Freezing one spin at a time: a lower bound for a C₁₀H₁₀ dication with one pentagon in the Hubbard model

The neutral parent is C₁₀H₁₀, with the SMILES [CH2]C(=C)C([CH2])=C1C=CC=C1. Its 10 carbons, numbered in that order, have one π orbital each, and the 10 bonds are 1–2–3, 4–5, 6–7–8–9–10, 2–4, 4–6 and 6–10. The Hamiltonian is H = −t Σ hᵢⱼ + U Σ nᵢ↑nᵢ↓, where hᵢⱼ = Σσ (c†ᵢσ cⱼσ + h.c.) hops along a bond. Here t = 1 and U = 2, so energies are in units of t.

We bound E₀, the lowest energy of this finite lattice model with eight π electrons, from below using only 10×10 matrices.

Bounds are rounded outwards (lower ones down, upper ones up), unless marked “about”. Gaps and percentages come from the printed numbers.

The Hückel levels are −2.265, −1.765, −1, −0.618, −0.407, 0, 0.743, 1.522, 1.618 and 2.172, so eight free electrons close a shell below a gap of 0.211. Minimizing the one-body part and the interaction separately gives about −11.30. From above, the best determinant found, with Sᶻ = 1, gives −8.144 and a Lanczos vector of spin 1 over 44,100 determinants gives E₀ ≤ −8.644, a correlation energy of 0.500.

Every multiplet has a state with four electrons of each spin. Write H = H↑ + H↓, where H↑ has the up spins' one-body terms and half of the interaction. The down electrons don't move in H↑ (a Falicov–Kimball model), so its minimum is found by freezing them on four atoms, raising those by 1, and filling the lowest four levels. H↓ has the same minimum. There are 210 patterns, in 94 symmetry classes, and all were bounded in interval arithmetic in <0.01 s. These are the lowest eight and the highest two. A bond is cut if just one of its ends holds a frozen electron.

frozen on | equivalent patterns | bonds cut | moving electrons there | energy ≥
{1, 3, 4, 5} | 1 | 4 | 0.53 | −4.8793
{1, 3, 5, 6} | 1 | 6 | 0.71 | −4.7795
{1, 3, 5, 8} | 2 | 5 | 0.67 | −4.7786
{1, 3, 5, 7} | 2 | 5 | 0.63 | −4.7743
{1, 2, 3, 5} | 1 | 2 | 0.69 | −4.7177
{1, 3, 7, 9} | 2 | 6 | 0.68 | −4.6743
{1, 5, 7, 9} | 4 | 6 | 0.69 | −4.6581
{1, 3, 7, 10} | 1 | 6 | 0.62 | −4.6542
{2, 6, 7, 8} | 2 | 6 | not unique | −4.0012
{4, 6, 7, 8} | 2 | 4 | not unique | −3.9976

With {1, 3, 4, 5} frozen, the filled levels are −2.115, −1.414, −0.732 and −0.618, and the next is 0.254. Before rounding, the filled levels add up to the table's first energy, so E₀ ≥ 2×(−4.8793) = −9.7586. That closes 58% of the distance from −11.30 to the upper bound and leaves 223% of the correlation energy.

Nothing yet makes the frozen and the moving electrons share one density, as the two spins do at Sᶻ = 0 in any multiplet. Adding Σ wᵢ(nᵢ↑ − nᵢ↓) to H↑ and subtracting it from H↓ leaves H unchanged, and keeps the halves mirror images. A moving electron now pays wᵢ and a frozen one −wᵢ. The table gives mean densities per spin and atom for the pattern above, each rounded on its own, and tuned values of w, with w₁ = 0.

equivalent atoms | frozen | moving | trial state | w
1, 3 | 1 | 0.13 | 0.29 | 0
2 | 0 | 0.62 | 0.42 | 0.23
4 | 1 | 0.24 | 0.45 | 0.23
5 | 1 | 0.04 | 0.42 | 0.11
6 | 0 | 0.57 | 0.44 | 0.21
7, 10 | 0 | 0.57 | 0.41 | 0.19
8, 9 | 0 | 0.57 | 0.43 | 0.2

lowest patterns now | bonds cut | filled levels' sum ≥ | Σw over the pattern | energy ≥
{1, 2, 4, 5} | 2 | −3.9163 | 0.57 | −4.4863
{2, 6, 7, 9} | 8 | −3.6560 | 0.83 | −4.4860
{2, 6, 8, 9} | 8 | −3.6449 | 0.84 | −4.4849
{4, 7, 8, 10} | 7 | −3.6745 | 0.81 | −4.4845
{2, 7, 8, 10} | 7 | −3.6713 | 0.81 | −4.4813
{1, 6, 7, 9} | 6 | −3.8812 | 0.6 | −4.4812

So E₀ ≥ 2×(−4.4863) = −8.9726, and the gap shrinks by 71%, to 66% of the correlation energy. For other U and electron numbers N the same steps give:

U | N | a lowest pattern at w = 0 | bonds cut | E₀ ≥ | with tuned w | E₀ ≤ (determinant)
−4 | 8 | {2, 5, 6, 8} | 9 | −21.972 | −21.779 | −20.178
0.5 | 8 | {1, 3, 5, 6} | 6 | −10.798 | −10.526 | −10.423
4 | 8 | {1, 3, 4, 5} | 4 | −8.923 | −7.892 | −6.041
8 | 8 | {1, 3, 4, 5} | 4 | −8.027 | −7.039 | −4.515
16 | 8 | {1, 2, 3, 5} | 2 | −7.385 | −6.568 | −3.979
2 | 6 | {1, 5, 7} | 4 | −9.281 | −8.696 | −8.103
2 | 10 | {1, 3, 4, 7, 9} | 9 | −8.547 | −8.300 | −7.204